Choosing moments to bound the energy of the undecapentaenyl radical in the Hubbard model

The molecule is C₁₁H₁₃, with the SMILES [CH2]C=CC=CC=CC=CC=C. Its 11 carbons, numbered in that order, have one π orbital each, and the 10 bonds are 1–2–…–11. The Hamiltonian is H = −t Σ hᵢⱼ + U Σ nᵢ↑nᵢ↓, where hᵢⱼ = Σσ (c†ᵢσ cⱼσ + h.c.) hops along a bond. Here t = 1 and U = 4, so energies are in units of t.

E₀ is the lowest energy of this finite lattice model with 11 π electrons. Which of 10 families of constraints raise a lower bound on it most?

Bounds are rounded outwards (lower ones down, upper ones up), and in the table of candidates, shares between 1.5% and 2% are rounded down. Unless stated otherwise, gaps and percentages come from the printed numbers.

The Hückel levels are ±1.932, ±1.732, ±1.414, ±1, ±0.518 and 0, so 11 free electrons leave an open shell, with one in the orbital at 0, at a total of −13.19. With the interaction, the best determinant found gives E₀ ≤ −4.7179, and a Lanczos vector of spin 1/2 over 213,444 determinants gives E₀ ≤ −5.8977. Their difference, 1.1798, serves as the correlation energy.

A ground state chosen with total Sᶻ = ½ makes the matrix ⟨A†B⟩ positive semidefinite for A, B in any list of operators, and has ⟨A†(Σnᵢ − 11)⟩ = ⟨A†(Sᶻ − ½)⟩ = 0, so the least ⟨H⟩ under these conditions is a lower bound. The first list has 1, cᵢσ, nᵢ, nᵢ↑nᵢ↓, cᵢ↑cᵢ↓, the spins Sᵢ and their adjoints. Averaging over particle–hole conjugation and the symmetry (1↔11, 2↔10, 3↔9, 4↔8, 5↔7) leaves 247 unknown moments, and the bound is −13.1916, which up to rounding is no better than dropping the interaction. No state has the optimal moments found. They make atom 2 empty, single and double with probabilities p₀ = 0.000, p₁ = 1.000 and p₂ = 0.000, for which Cauchy–Schwarz limits √(⟨h₁₂⟩² + ⟨h₂₃⟩²) to √(8p₁)(√p₀ + √p₂) = 0.00, yet they have √(1.668² + 1.049²) = 1.97.

At atom 2 the equations of motion are
  [c₂↑, H] = −c₁↑ − c₃↑ + 4n₂↓c₂↑,
  [n₂↓c₂↑, H] = 4n₂↓c₂↑ − (n₂↓c₁↑ − S⁻₂c₁↓ + c†₁↓c₂↑c₂↓) − (n₂↓c₃↑ − S⁻₂c₃↓ + c†₃↓c₂↑c₂↓).
They suggest some of these 10 candidates, each taken together with adjoints, spin-rotated images and i ↔ j:
- Hubbard operators: nᵢ↓cᵢ↑ on the 11 atoms
- bond hops: c†ᵢσ cⱼσ′ on the 10 bonds
- spin-dressed electrons: Sᶻᵢcⱼ↑ + S⁻ᵢcⱼ↓ on the 10 bonds
- charge-dressed electrons: nᵢcⱼ↑ on the 10 bonds
- spin twists: Sᵢ×Sⱼ on the 10 bonds
- distant pair dressings: c†ₖ↓cᵢ↑cᵢ↓ on the 9 pairs i, k two bonds apart
- distant hops: c†ᵢσ cₖσ′ on the 9 pairs i, k two bonds apart
- three-site operators: the spin-½ parts of c†cc, one factor per atom, on the 9 connected triples
- two-site density matrices: ρ ⪰ 0 on the 10 bonds
- stationarity conditions: ⟨[H, A†B]⟩ = 0, true of any eigenstate, for A and B of the form cᵢ↑ or nᵢ↓cᵢ↑

Each round tries every candidate left. The table gives the share of the remaining gap that it closes, and the best is kept. A row ends when its family is kept, and too large means over 3500 moments. We stop after six rounds. Figures for sets whose bounds aren't printed use unrounded values.

candidate | round 1 | round 2 | round 3 | round 4 | round 5 | round 6
Hubbard operators | 88% | 5% | 47%
bond hops | 89%
spin-dressed electrons | 0% | 19%
charge-dressed electrons | 65% | 0% | 13% | 8% | 24%
spin twists | 0% | 4% | 4% | 11% | 2% | 5%
distant pair dressings | 1% | 0% | 0.4% | 6% | 11% | too large
distant hops | 1.5% | 14% | 12% | 9% | 6% | 3%
three-site operators | 0% | <0.1% | 14% | 29%
two-site density matrices | 45% | 3% | 9% | 2% | 0.1% | 0.2%
stationarity conditions | 0% | 0.3% | 0.1% | 4% | 18% | 13%

round | added | moments | largest block | seconds for the kept set | E₀ ≥ | gap/correlation energy
1 | bond hops | 577 | 22 | 0.6 | −6.6973 | 68%
2 | spin-dressed electrons | 749 | 22 | 0.8 | −6.5493 | 55%
3 | Hubbard operators | 909 | 22 | 1.1 | −6.2418 | 29%
4 | three-site operators | 2375 | 49 | 16 | −6.1416 | 21%
5 | charge-dressed electrons | 3112 | 59 | 31 | −6.0819 | 16%
6 | stationarity conditions | 3168 | 59 | 35 | −6.0584 | 14%

The Hubbard operators work together with the spin-dressed electrons: they raise the bound by 0.039 in round 2, but by 0.3075 in round 3. Once the bond hops are in, the gain from Hubbard operators falls from 6.426 to 0.039. Leaving one family out of the final set multiplies its gap by 1.04 (bond hops), 2.1 (spin-dressed electrons), 1.52 (Hubbard operators), 1.84 (three-site operators), 1.24 (charge-dressed electrons) and 1.15 (stationarity conditions).

Here are some uncertified moments of the optima found, beside the symmetry-averaged trial state's. Some spin correlations are left out.

moment | round 1 | round 2 | round 6 | trial state
⟨n₁↑n₁↓⟩ | 0.068 | 0.068 | 0.065 | 0.069
⟨n₂↑n₂↓⟩ | 0.089 | 0.089 | 0.099 | 0.100
⟨n₃↑n₃↓⟩ | 0.086 | 0.090 | 0.095 | 0.095
⟨n₄↑n₄↓⟩ | 0.089 | 0.091 | 0.100 | 0.101
⟨n₅↑n₅↓⟩ | 0.088 | 0.090 | 0.097 | 0.097
⟨n₆↑n₆↓⟩ | 0.089 | 0.091 | 0.099 | 0.101
⟨h₁₂⟩ | 1.151 | 1.154 | 1.175 | 1.241
⟨h₂₃⟩ | 0.958 | 0.941 | 0.861 | 0.791
⟨h₃₄⟩ | 1.046 | 1.052 | 1.054 | 1.077
⟨h₄₅⟩ | 1.022 | 1.000 | 0.959 | 0.906
⟨h₅₆⟩ | 1.030 | 1.023 | 1.003 | 0.989
⟨S₁·S₂⟩ | – | −0.448 | −0.472 | −0.506
⟨S₂·S₃⟩ | – | −0.285 | −0.267 | −0.220
⟨S₃·S₄⟩ | – | −0.357 | −0.379 | −0.384
⟨S₄·S₅⟩ | – | −0.323 | −0.321 | −0.281
⟨S₅·S₆⟩ | – | −0.339 | −0.348 | −0.329

With the multipliers checked in interval arithmetic, the families kept give −6.0584 ≤ E₀ ≤ −5.8977. For other values of U, here is the bracket with the first list and Hubbard operators, and the share of it that one more family closes.

U | 1 | 2 | 8 | 16
E₀ ≤ | −10.703 | −8.670 | −3.369 | −1.756
E₀ ≥ | −10.883 | −9.160 | −4.217 | −2.296
bond hops | 5% | 14% | 5% | 2%
spin-dressed electrons | 52% | 54% | 53% | 54%
charge-dressed electrons | 22% | 19% | 14% | 9%
spin twists | 0% | 0% | 0% | 0%
distant pair dressings | 15% | 8% | 1% | 0.1%
distant hops | 0% | 0% | 0% | 0%
three-site operators | 11% | 12% | 6% | 2%
two-site density matrices | 0% | 0.1% | 1% | 1%
stationarity conditions | 0.1% | 0.1% | 0.2% | 0.3%